Squares of spin sums for a Heisenberg magnet on a graph of seven sites and 13 bonds

Site i has spin sᵢ and spin vector Sᵢ (ħ = 1). Enclose the lowest eigenvalue E₀ of
  (a) H = S₁·S₂ + S₁·S₃ + S₁·S₄ + S₂·S₅ + S₂·S₆ + S₂·S₇ + S₃·S₄ + S₃·S₅ + S₃·S₆ + S₃·S₇ + S₄·S₅ + S₄·S₆ + S₄·S₇, with spin 1 on sites 1, 2, 5, 6 and 7; 7/2 on sites 3 and 4
  (b) H = 2S₁·S₂ + S₁·S₃ + S₁·S₄ + 2S₂·S₅ + 2S₂·S₆ + 2S₂·S₇ + 2S₃·S₄ + S₃·S₅ + S₃·S₆ + S₃·S₇ + S₄·S₅ + S₄·S₆ + S₄·S₇, with all spins 2
  (c) H = 2S₁·S₂ + 2S₁·S₃ + 2S₁·S₄ + 2S₂·S₅ + 2S₂·S₆ + 2S₂·S₇ + S₃·S₄ + 2S₃·S₅ + 2S₃·S₆ + 2S₃·S₇ + 2S₄·S₅ + 2S₄·S₆ + 2S₄·S₇, with all spins 5/2

Bounds are rounded outwards (lower ones down, upper ones up). Percentages come from the rounded numbers as printed, and those for product states are rounded up.

(a) Each Sᵢ² is a number, so any diagonal may be added to the matrix of couplings. The diagonal (5, 4, 1, 1, 5, 5, 5) makes it positive semidefinite:
  2H + 5S₁² + 4S₂² + S₃² + S₄² + 5S₅² + 5S₆² + 5S₇² = (1/5)(5S₁ + S₂ + S₃ + S₄)² + (1/5)(S₂ + S₃ + S₄ + 5S₅)² + (1/5)(S₂ + S₃ + S₄ + 5S₆)² + (1/10)(−3S₂ + 2S₃ + 2S₄ + 5S₇)² + (5/2)(S₂ + S₇)².
So E₀ ≥ −[5·2 + 4·2 + 63/4 + 63/4 + 5·2 + 5·2 + 5·2]/2 = −159/4 = −39.75. Not every square can vanish:
  (5S₁ + S₂ + S₃ + S₄)² ≥ 20. With A = S₁ and B = S₂ + S₃ + S₄ it equals 5(A + B)² + 20A² − 4B², which is least when A + B, A and B have the spins 3, 1 and 4.
  (S₂ + S₃ + S₄ + 5S₅)² ≥ 20. With A = S₂ + S₃ + S₄ and B = S₅ it equals 5(A + B)² − 4A² + 20B², which is least when the spins are 3, 4 and 1.
  (S₂ + S₃ + S₄ + 5S₆)² ≥ 20. With A = S₂ + S₃ + S₄ and B = S₆ it equals 5(A + B)² − 4A² + 20B², which is least when the spins are 3, 4 and 1.
This adds [(1/5)·20 + (1/5)·20 + (1/5)·20]/2, and E₀ ≥ −135/4 = −33.75.

For an upper bound, take coherent spins in a plane, with sites 1 to 7 at 0°, 180°, 240°, 120°, 0°, 0°, 0°. Each bond gives its coupling times sᵢsⱼ times a cosine. Leaving out any zeros, ⟨H⟩ = −1 + (7/2)·(−1/2) + (7/2)·(−1/2) − 1 − 1 − 1 + (49/4)·(−1/2) + (7/2)·(−1/2) + (7/2)·(−1/2) + (7/2)·(−1/2) + (7/2)·(−1/2) + (7/2)·(−1/2) + (7/2)·(−1/2) = −193/8 = −24.125. For classical vectors of lengths sᵢ the same identity gives H ≥ −97/4, so no product state is more than 0.6% deeper.

Hence −33.75 ≤ E₀ ≤ −24.125, a gap of 40% of the trial energy's depth below the spectrum's mean (at 0). Numerically (uncertified) E₀ ≈ −29.7500, so the upper bound has 58% of the slack.

(b) The diagonal (4, 8, 2, 2, 4, 4, 4) makes the couplings positive semidefinite:
  2H + 4S₁² + 8S₂² + 2S₃² + 2S₄² + 4S₅² + 4S₆² + 4S₇² = (1/4)(4S₁ + 2S₂ + S₃ + S₄)² + (1/4)(2S₂ + S₃ + S₄ + 4S₅)² + (1/4)(2S₂ + S₃ + S₄ + 4S₆)² + (1/4)(2S₂ + S₃ + S₄ + 4S₇)² + (−2S₂ + S₃ + S₄)².
So E₀ ≥ −[4·6 + 8·6 + 2·6 + 2·6 + 4·6 + 4·6 + 4·6]/2 = −84. Also
  (−2S₂ + S₃ + S₄)² ≥ 12. With A = S₂ and B = S₃ + S₄ it equals −2(A + B)² + 6A² + 3B², which is least when the spins are 5, 2 and 3.
This adds [12]/2, and E₀ ≥ −78.

For an upper bound, take coherent spins in a plane, with sites 1 to 7 at 0°, 180°, 180°, 180°, 0°, 0°, 0°. Then ⟨H⟩ = 8·(−1) + 4·(−1) + 4·(−1) + 8·(−1) + 8·(−1) + 8·(−1) + 8 + 4·(−1) + 4·(−1) + 4·(−1) + 4·(−1) + 4·(−1) + 4·(−1) = −56. For classical vectors the same identity gives H ≥ −56, so this is a classical ground state.

To do better, take the state with
  S₁ + S₅ + S₆ + S₇ (spin 8) and S₂ + S₃ + S₄ (spin 6) coupled to spin 2 up, with scalar product −54 and ⟨S₁ᶻ⟩ = ⟨S₅ᶻ⟩ = ⟨S₆ᶻ⟩ = ⟨S₇ᶻ⟩ = 3/2, ⟨S₂ᶻ⟩ = ⟨S₃ᶻ⟩ = ⟨S₄ᶻ⟩ = −4/3
In a group of sites at its largest spin p, Sᵢ acts as sᵢ/p times the group's spin, and an inner bond gives sᵢsⱼ. The moments follow from a rule: if spins p and q are coupled to total spin S with Sᶻ = S, the first has the mean z component [S(S+1) + p(p+1) − q(q+1)]/(2S + 2). This gives ⟨H⟩ = 2·(−9/2) − 9/2 − 9/2 + 2·(−9/2) + 2·(−9/2) + 2·(−9/2) + 2·4 − 9/2 − 9/2 − 9/2 − 9/2 − 9/2 − 9/2 = −64.

Hence −78 ≤ E₀ ≤ −64, a gap of 22% of the trial energy's depth below the spectrum's mean (at 0).

(c) The diagonal (6, 8, 7, 7, 6, 6, 6) makes the couplings positive semidefinite:
  2H + 6S₁² + 8S₂² + 7S₃² + 7S₄² + 6S₅² + 6S₆² + 6S₇² = (2/3)(3S₁ + S₂ + S₃ + S₄)² + (2/3)(S₂ + S₃ + S₄ + 3S₅)² + (2/3)(S₂ + S₃ + S₄ + 3S₆)² + (2/3)(3S₂ − S₃ − S₄ + S₇)² + (4/3)(S₃ + S₄ + 2S₇)² + 3(S₃ − S₄)².
So E₀ ≥ −[6·(35/4) + 8·(35/4) + 7·(35/4) + 7·(35/4) + 6·(35/4) + 6·(35/4) + 6·(35/4)]/2 = −805/4 = −201.25. Also
  (3S₁ + S₂ + S₃ + S₄)² ≥ 15. With A = S₁ and B = S₂ + S₃ + S₄ it equals 3(A + B)² + 6A² − 2B², which is least when the spins are 4, 5/2 and 13/2.
  (S₂ + S₃ + S₄ + 3S₅)² ≥ 15. With A = S₂ + S₃ + S₄ and B = S₅ it equals 3(A + B)² − 2A² + 6B², which is least when the spins are 4, 13/2 and 5/2.
  (S₂ + S₃ + S₄ + 3S₆)² ≥ 15. With A = S₂ + S₃ + S₄ and B = S₆ it equals 3(A + B)² − 2A² + 6B², which is least when the spins are 4, 13/2 and 5/2.
  (S₃ + S₄ + 2S₇)² ≥ 5. With A = S₃ + S₄ and B = S₇ it equals 2(A + B)² − A² + 2B², which is least when the spins are 3/2, 4 and 5/2.
  (S₃ − S₄)² ≥ 5. With A = S₃ and B = S₄ it equals −(A + B)² + 2A² + 2B², which is least when the spins are 5, 5/2 and 5/2.
This adds [(2/3)·15 + (2/3)·15 + (2/3)·15 + (4/3)·5 + 3·5]/2, and E₀ ≥ −2105/12 ≥ −175.4167.

For an upper bound, take coherent spins in a plane, with sites 1 to 7 at 0°, 180°, 180°, 180°, 0°, 0°, 0°. Then ⟨H⟩ = (25/2)·(−1) + (25/2)·(−1) + (25/2)·(−1) + (25/2)·(−1) + (25/2)·(−1) + (25/2)·(−1) + 25/4 + (25/2)·(−1) + (25/2)·(−1) + (25/2)·(−1) + (25/2)·(−1) + (25/2)·(−1) + (25/2)·(−1) = −575/4 = −143.75. For classical vectors the same identity gives H ≥ −575/4, so this is a classical ground state.

To do better, take the state with
  S₂ + S₃ + S₄ (spin 15/2) and S₁ + S₅ + S₆ + S₇ (spin 10) coupled to spin 5/2 up, with scalar product −165/2 and ⟨S₁ᶻ⟩ = ⟨S₅ᶻ⟩ = ⟨S₆ᶻ⟩ = ⟨S₇ᶻ⟩ = 55/28, ⟨S₂ᶻ⟩ = ⟨S₃ᶻ⟩ = ⟨S₄ᶻ⟩ = −25/14
This gives ⟨H⟩ = 2·(−55/8) + 2·(−55/8) + 2·(−55/8) + 2·(−55/8) + 2·(−55/8) + 2·(−55/8) + 25/4 + 2·(−55/8) + 2·(−55/8) + 2·(−55/8) + 2·(−55/8) + 2·(−55/8) + 2·(−55/8) = −635/4 = −158.75.

Hence −175.4167 ≤ E₀ ≤ −158.75, a gap of 10% of the trial energy's depth below the spectrum's mean (at 0).